Sum-rule bounds on the polarizability of HOP

HOP lies in the yz plane, with z pointing from O to P and H on the +y side. It has O–H = 0.97 Å, O–P = 1.64 Å and ∠HOP = 112°. Ĥ is the Coulomb Hamiltonian of 8 electrons (16 more are frozen) in 8 orbitals: 8a′² 2a″² 9a′² 10a′² of Hartree–Fock (RHF) in aug-cc-pVDZ, and the 4 virtual combinations spanning their coupled response to an electric field along y. Its rounded integrals define a finite-basis problem, not the continuum one. Energies are in Eh, with totals counted from E(RHF) = −416.123 Eh. The Fock levels are 8a′ −0.667 (69% on O), 2a″ −0.564 (90% on O), 9a′ −0.533 (61% on P), 10a′ −0.293 (94% on P), v₁ 0.165, v₂ 0.275, v₃ 0.350 and v₄ 0.404. Percentages are uncertified weights of orbitals on atoms and, below, of vectors in excitations i → a of the RHF determinant (only the largest are listed).

ψ is the lowest of 924 ¹A′ states (in Cs). An excited state n, at ω above it, has strength s = |⟨n|Y|ψ⟩|², where Y sums the electrons' coordinates. Bound α_yy = 2Σs/ω in atomic units, from the sums m_k = Σsωᵏ, which are expectation values in ψ, and a sharp floor under ω. Bounds are rounded outwards. Widths are taken from the printed bounds; other table entries, intermediate steps and diagnostics use unrounded values.

Y takes ψ into 923 excited ¹A′ states, as 48% 10a′ → v₁, 11% 2a″ → v₄ and 8.0% 10a′ → v₂. The lowest (96% 10a′ → v₁) has ω ≥ Δ = 0.240. Both ψ and Δ come from an untimed diagonalization, and are then verified. The sums are m₀ = 6.34124, m₁ = 2.79769, m₂ = 1.50320 and m₃ = 0.930925. Putting every ω at Δ gives Unsöld's α_yy ≤ 2m₀/Δ = 12.682/0.240 ≈ 52.9. The mean is a₁ = m₁/m₀ = 0.44119, so by convexity α_yy ≥ 12.682/0.44119 ≈ 28.7. With the variance b₁² = m₂/m₀ − a₁² ≈ 0.04240, the worst case is a 2×2 matrix with elements a₁, b₁ and a* that has one level at Δ. That needs a* = 0.240 + 0.04240/(0.44119 − 0.240) ≈ 0.451, so α_yy ≤ 12.682/(0.44119 − 0.04240/0.4508) ≈ 36.6. From m₃ the true element is a₂ ≈ 0.5545, and 12.682/(0.44119 − 0.04240/0.5545) ≈ 34.7 is a lower bound again. In general the sums through m_2k fix k Lanczos steps, and α_yy = 2m₀/(a₁ − b₁²/(a₂ − b₂²/…)). As the derivatives of 1/ω alternate in sign, this is too low when cut off after a_k (Gauss), and too high when closed by the a* that puts a pole at Δ (Radau):
k | a_k | b_k | a* | α_yy ≥ | ≤ | width/middle
1 | 0.4412 | 0.2059 | 0.4508 | 28.7 | 36.6 | 24%
2 | 0.5545 | 0.2344 | 0.7696 | 34.7 | 35.9 | 3.4%
3 | 1.421 | 0.7373 | 1.074 | 35.32 | 35.69 | 1.0%
4 | 1.789 | 0.8574 | 1.269 | 35.49 | 35.63 | 0.39%
5 | 1.771 | 0.8215 | 1.584 | 35.570 | 35.610 | 0.11%
6 | 2.678 | 1.183 | 1.519 | 35.589 | 35.605 | 0.045%
7 | 2.511 | 1.279 | 1.889 | 35.5963 | 35.6023 | 0.017%

The 7 steps take 11 ms. At k = 2, Gauss puts the rounded strengths 4.012 at 0.284 and 2.330 at 0.711, and Radau 2.961 at 0.240, 3.019 at 0.578 and 0.361 at 0.947. The uncertified spectrum's main lines are 2.62 at 0.241 (96% 10a′ → v₁), 0.754 at 0.354 (96% 10a′ → v₂) and 0.801 at 0.591 (50% 8a′ → v₁). Radau's pole at Δ gives 69% of its bound, and the real level 61% of α_yy. The upper side has 26% of the unrounded slack. The oscillator strengths sum to 2m₁ = 5.60, against 8 active electrons.

For comparison, coupled Hartree–Fock with all electrons and all of aug-cc-pVDZ gives α_yy = 34.7 (uncertified). At a frequency ν < 0.240, 2/ω becomes 1/(ω − ν) + 1/(ω + ν). At k = 7, the ν² coefficient of α_yy lies in [435.3, 436.9], and α_yy(ν) in:
ν | k = 1 | k = 2 | k = 7
0.072 | [29.5, 39.4] | [36.7, 38.5] | [38.051, 38.068]
0.14 | [31.9, 51.0] | [44.0, 49.3] | [47.95, 48.09]
0.22 | [38.2, 180.0] | [77.6, 167.6] | [138, 153]

Changing O–P from 1.64 Å, with new orbitals:
O–P | Δ | m₀ | a₁ | b₁ | α_yy at k = 1 | at k = 7
1.40 Å | 0.202 | 6.206 | 0.4163 | 0.249 | [29.8, 42.8] | [41.301, 41.316]
1.90 Å | 0.276 | 6.525 | 0.4639 | 0.175 | [28.1, 33.2] | [32.5350, 32.5377]
2.20 Å | 0.311 | 6.726 | 0.4774 | 0.152 | [28.1, 31.6] | [31.1458, 31.1473]

So α_yy falls at each step from 1.40 Å to 2.20 Å.